The hyperfine ground state of a donor with 95 nuclei

A spin 1/2, S₁, has H = Σ A S₁·I (model values, MHz) with 1 × ³¹P (I = 1/2, A = 60), 4 × ²⁹Si (I = 1/2, A = 15), 6 × ²⁹Si (I = 1/2, A = 10), 12 × ²⁹Si (I = 1/2, A = 6), 24 × ²⁹Si (I = 1/2, A = 5), 24 × ²⁹Si (I = 1/2, A = 4) and 24 × ²⁹Si (I = 1/2, A = 2). Bound the lowest energy E₀.

Bounds are rounded outwards (lower ones down, upper ones up), term by term in the sums for δ. Errors come from the printed bounds.

E₀ is at least the sum of the minima of H's parts, and for spins a ≤ b a dot product lies between −a(b+1) and ab. Nucleus by nucleus, E₀ ≥ −60×(1/2)×(1/2 + 1) − 4×15×(1/2)×(1/2 + 1) − 6×10×(1/2)×(1/2 + 1) − 12×6×(1/2)×(1/2 + 1) − 24×5×(1/2)×(1/2 + 1) − 24×4×(1/2)×(1/2 + 1) − 24×2×(1/2)×(1/2 + 1) = −387.

Call the groups' total spins S₂ to S₈. A star of bonds has no sign problem, so by Perron–Frobenius the ground state has each at its largest size, K = 1/2 for S₂, 4×1/2 = 2 for S₃, 6×1/2 = 3 for S₄, 12×1/2 = 6 for S₅, 24×1/2 = 12 for S₆, 24×1/2 = 12 for S₇ and 24×1/2 = 12 for S₈. Lieb–Mattis gives its total spin, S = |1/2 + 2 + 3 + 6 + 12 + 12 + 12 − 1/2| = 47. The collinear state gives E₀ ≤ −(1/2)×(60×1/2 + 15×2 + 10×3 + 6×6 + 5×12 + 4×12 + 2×12) = −129, and group by group E₀ ≥ −60×(1/2)×(1/2 + 1) − 15×(1/2)×(2 + 1) − 10×(1/2)×(3 + 1) − 6×(1/2)×(6 + 1) − 5×(1/2)×(12 + 1) − 4×(1/2)×(12 + 1) − 2×(1/2)×(12 + 1) = −180.

Slice the couplings into nested layers, each with one coupling to a sum of spins S(…):
  45 S₁·S₂ ≥ −45×(1/2)×(1/2 + 1) = −33.75
  5 S₁·S(2,3) ≥ −5×(1/2)×(5/2 + 1) = −8.75
  4 S₁·S(2,3,4) ≥ −4×(1/2)×(11/2 + 1) = −13
  S₁·S(2,3,4,5) ≥ −1×(1/2)×(23/2 + 1) = −6.25
  S₁·S(2…6) ≥ −1×(1/2)×(47/2 + 1) = −12.25
  2 S₁·S(2…7) ≥ −2×(1/2)×(71/2 + 1) = −36.5
  2 S₁·S(2…8) ≥ −2×(1/2)×(95/2 + 1) = −48.5
So E₀ ≥ −159.

For spin 1/2 and A > 0 the ground state has every group up and the central spin down, mixed with single flip-flops. Its energy is −ΣAK/2 − δ, where the secular equation reads δ = Σ A²K/(2ΣAK + 2δ − A). Here 2ΣAK = 516 and A²K = 60²×1/2 = 1800, 15²×2 = 450, 10²×3 = 300, 6²×6 = 216, 5²×12 = 300, 4²×12 = 192, 2²×12 = 48. The right side falls with δ, so upper and lower bounds alternate, starting from half the largest A:
  δ ≤ 30 gives δ ≥ 1800/516 + 450/561 + 300/566 + 216/570 + 300/571 + 192/572 + 48/574 ≥ 3.488 + 0.802 + 0.53 + 0.378 + 0.525 + 0.335 + 0.083 = 6.141
  δ ≥ 6.141 gives δ ≤ 1800/468.282 + 450/513.282 + 300/518.282 + 216/522.282 + 300/523.282 + 192/524.282 + 48/526.282 ≤ 3.844 + 0.877 + 0.579 + 0.414 + 0.574 + 0.367 + 0.092 = 6.747
  δ ≤ 6.747 gives δ ≥ 1800/469.494 + 450/514.494 + 300/519.494 + 216/523.494 + 300/524.494 + 192/525.494 + 48/527.494 ≥ 3.8339 + 0.8746 + 0.5774 + 0.4126 + 0.5719 + 0.3653 + 0.0909 = 6.7266
  δ ≥ 6.7266 gives δ ≤ 1800/469.4532 + 450/514.4532 + 300/519.4532 + 216/523.4532 + 300/524.4532 + 192/525.4532 + 48/527.4532 ≤ 3.8343 + 0.8748 + 0.5776 + 0.4127 + 0.5721 + 0.3654 + 0.0911 = 6.728
So E₀ ≥ −(516/4 + 6.728) = −135.728, and E₀ ≤ −135.7266.

From above, couple spins of sizes a and b to c (a ⊗ b → c), step by step. In a coupled state Sᵢ acts as gᵢS(X) (projection theorem), with g = 1 at first. Joining X to Y adds the energy G times the product S(X)·S(Y), where G = Σ A gᵢgⱼ over the bonds between them:
  Align S(2…7) to 71/2: g = 1/71 for spin 1/2, 4/71 for spin 2, 6/71 for spin 3, 12/71 for spin 6 and 24/71 for spin 12.
  S₁ with S(2…7), 1/2 ⊗ 71/2 → 35: product (1260 − 0.75 − 1295.75)/2 = −18.25, G = 60×(1/71) + 15×(4/71) + 10×(6/71) + 6×(12/71) + 5×(24/71) + 4×(24/71) = 468/71, energy −8541/71; g scales by (0.75 − 18.25)/1260 = −1/72 and 73/72.
  S(1…7) with S₈, 35 ⊗ 12 → 47: product (2256 − 1260 − 156)/2 = 420, G = 2×(−1/72) = −1/36, energy −35/3.
So E₀ ≤ −8541/71 − 35/3 < −131.96, with S = 47.

Diagonalizing 8 states certifies −135.7276 ≤ E₀ ≤ −135.7275 MHz. Measured from the upper end, and relative to the 6.7275 that it gains below the collinear state, the errors are 3735% for nuclei, 658% for groups, 346% for layers, <0.01% for δ's lower bound on E₀ and 56% for the coupled state. At total Sᶻ = 47, ⟨Sᶻ⟩ ≈ −0.473 for S₁, 0.484 for S₂, 1.997 for S₃, 2.998 for S₄, 5.998 for S₅, 11.998 for S₆, 11.999 for S₇ and 12.000 for S₈, which add up to it apart from rounding.